Free energy of the lattice gas with at most three particles to a bond on the edge-decorated diamond lattice

The infinite edge-decorated diamond lattice has sites A to F in each cell (x,y,z). The bonds are A–B, A–F(0,0,−1), B–C, B–D, B–E(−1,0,0), C–F(0,−1,0), D–F, E–F and their translates, where a bare letter means cell 0. Each site holds n = 0 to 3 particles, and cᵢⱼ is 1 if nᵢ + nⱼ > 3 and otherwise 0. The Boltzmann weight has a factor (1 − cᵢⱼ) for each bond and 8^nᵢ for each site. Z sums these weights on a box of N sites with free boundaries. Bound p = lim (ln Z)/N, which is −βf per site.

Bounds are rounded outwards (lower ones down, upper ones up), and the gaps between them come from the printed numbers.

Give the states 0, 1, 2, 3 independent probabilities (1/398, 5/398, 22/199, 174/199) on A, C, D and E; (1, 0, 0, 0) on B and F, which breaks no exclusion. By Gibbs–Bogoliubov, p is at least any state's entropy plus its mean log weight, here 0.28725 + (379/199) ln 8, so p ≥ 4.2475.

Order the sites by z, then y, then x, then letter, and write the weight as a product of one factor W per site, which depends on that site and on a few earlier ones, its shield. Summing over the last site turns its W into a number R(shield), and so on backwards, so each site multiplies Z by between min R and max R. Moving a positive factor from some sites in one W to their translates in another leaves p unchanged, and can make R more even. Each site is numbered 0, and its shield 1, 2, … is the first k of its list, but always includes those before the semicolon, with which it interacts.
A: F(0,0,−1); E(−1,0,0), F(0,−1,0), F(1,−1,0), F(0,1,−1)
B: A, E(−1,0,0); F(0,−1,0), F(1,−1,0), F(0,1,−1)
C: B, F(0,−1,0);
D: B; F(1,−1,0), F(0,1,−1), F(1,0,−1), F(−1,0,0)
E: D, F(1,−1,0), F(1,0,−1), F(0,1,−1), F(1,1,−1)
F: E, D; F(0,1,−1), F(−1,0,0), F(1,−1,0)
States that break an exclusion within the shield cannot occur, and are left out.

With nothing moved, only the sites that interact with site 0 matter.
A: W = (1 − c₀₁) · 8^n₀, so R(0) = 1 + 8 + 64 + 512 = 585, R(1) = 1 + 8 + 64 = 73, R(2) = 1 + 8 = 9, R(3) = 1.
B: W = (1 − c₀₁)(1 − c₀₂) · 8^n₀, so R(00) = 1 + 8 + 64 + 512 = 585, R(01) = R(10) = R(11) = 1 + 8 + 64 = 73, R(02) = R(12) = R(20) = R(21) = R(22) = 1 + 8 = 9, and otherwise R = 1.
C: W = (1 − c₀₁)(1 − c₀₂) · 8^n₀, so R(00) = 1 + 8 + 64 + 512 = 585, R(01) = R(10) = R(11) = 1 + 8 + 64 = 73, R(02) = R(12) = R(20) = R(21) = R(22) = 1 + 8 = 9, and otherwise R = 1.
D: W = (1 − c₀₁) · 8^n₀, so R(0) = 1 + 8 + 64 + 512 = 585, R(1) = 1 + 8 + 64 = 73, R(2) = 1 + 8 = 9, R(3) = 1.
E: W = 8^n₀, and R = 1 + 8 + 64 + 512 = 585 always.
F: W = (1 − c₀₁)(1 − c₀₂) · 8^n₀, so R(00) = 1 + 8 + 64 + 512 = 585, R(01) = R(10) = R(11) = 1 + 8 + 64 = 73, R(02) = R(12) = R(20) = R(21) = R(22) = 1 + 8 = 9, and otherwise R = 1.
Hence 1 × 1 × 1 × 1 × 585 × 1 ≤ e^(6p) ≤ 585 × 585 × 585 × 585 × 585 × 585, and 1.061 ≤ p ≤ 6.372.

At k = 0, move factors from 1 of A to 0 of F; 1 of C to 0 of B; 2 of C to 0 of F and 1 of D to 0 of B.
A: W = (1 − c₀₁) · 8^(n₀ + n₁), so R(0) = 1 + 8 + 64 + 512 = 585, R(1) = 8 + 64 + 512 = 584, R(2) = 64 + 512 = 576, R(3) = 512.
B: W = (1 − c₀₁)(1 − c₀₂) · (1/3)^n₀, so R(00) = 1 + 1/3 + 1/9 + 1/27 = 40/27, R(01) = R(10) = R(11) = 1 + 1/3 + 1/9 = 13/9, R(02) = R(12) = R(20) = R(21) = R(22) = 1 + 1/3 = 4/3, and otherwise R = 1.
C: W = (1 − c₀₁)(1 − c₀₂) · 8^n₀ · 3^(n₁ + n₂), so R(00) = 585, R(01) = R(10) = 219, R(03) = R(30) = 27, R(11) = 657, R(12) = R(21) = R(23) = R(32) = 243, R(22) = R(33) = 81 + 648 = 729, and otherwise R = 81.
D: W = (1 − c₀₁) · 8^(n₀ + n₁), so R(0) = 1 + 8 + 64 + 512 = 585, R(1) = 8 + 64 + 512 = 584, R(2) = 64 + 512 = 576, R(3) = 512.
E: W = 8^n₀, and R = 1 + 8 + 64 + 512 = 585 always.
F: W = (1 − c₀₁)(1 − c₀₂) · (1/3)^n₀, so R(00) = 1 + 1/3 + 1/9 + 1/27 = 40/27, R(01) = R(10) = R(11) = 1 + 1/3 + 1/9 = 13/9, R(02) = R(12) = R(20) = R(21) = R(22) = 1 + 1/3 = 4/3, and otherwise R = 1.
Hence 512 × 1 × 27 × 512 × 585 × 1 ≤ e^(6p) ≤ 585 × 40/27 × 729 × 585 × 585 × 40/27, and 3.690 ≤ p ≤ 4.416.

Next, arbitrary moved factors are optimized for each side separately, the lower one by a local search. The upper bound is then the Markov entropy decomposition, which replaces the entropy per site by that of a site given its shield. The upper bound's optimization stalled at k = 3, 4 and 5. Gaps are relative to Δ ≈ 4.25, the midpoint of the best bounds.
k | shield states | p ≥ | p ≤ | gap/Δ | time
0 | 57 | 4.246 | 4.265 | 0.45% | 0.4 s
1 | 60 | 4.2468 | 4.2536 | 0.16% | 0.4 s
2 | 96 | 4.2476 | 4.2500 | 0.056% | 0.5 s
3 | 336 | 4.24760 | 4.24860 | 0.024% | 0.6 s
4 | 1,296 | 4.24760 | 4.24860 | 0.024% | 3 s
5 | 5,136 | 4.24760 | 4.24860 | 0.024% | 42 s

The table's lower bounds first beat the product state's at k = 2. The Bethe approximation, 4.24841, is not excluded by the bounds. At k = 3, the upper bound is 6.372 with nothing moved, 4.2643 with one-site factors and 4.24860 with all.

The local distribution that attains the k = 5 upper bound has, uncertified, ⟨nᵢ⟩ = 1.903, against 1.905 in the product state. With the weight 8^(nᵢ) changed to w^(nᵢ), w = 80/11 gives p ≤ 4.06754 and w = 44/5 gives p ≤ 4.43761. As p is convex in ln w, with slope ⟨nᵢ⟩, chords to p ≥ 4.24760 prove 1.88 ≤ ⟨nᵢ⟩ ≤ 2.00, averaged over sites. For the entropy s = p − ⟨nᵢ⟩ ln(8) that means 0.08 ≤ s ≤ 0.34, out of ln 4 = 1.386.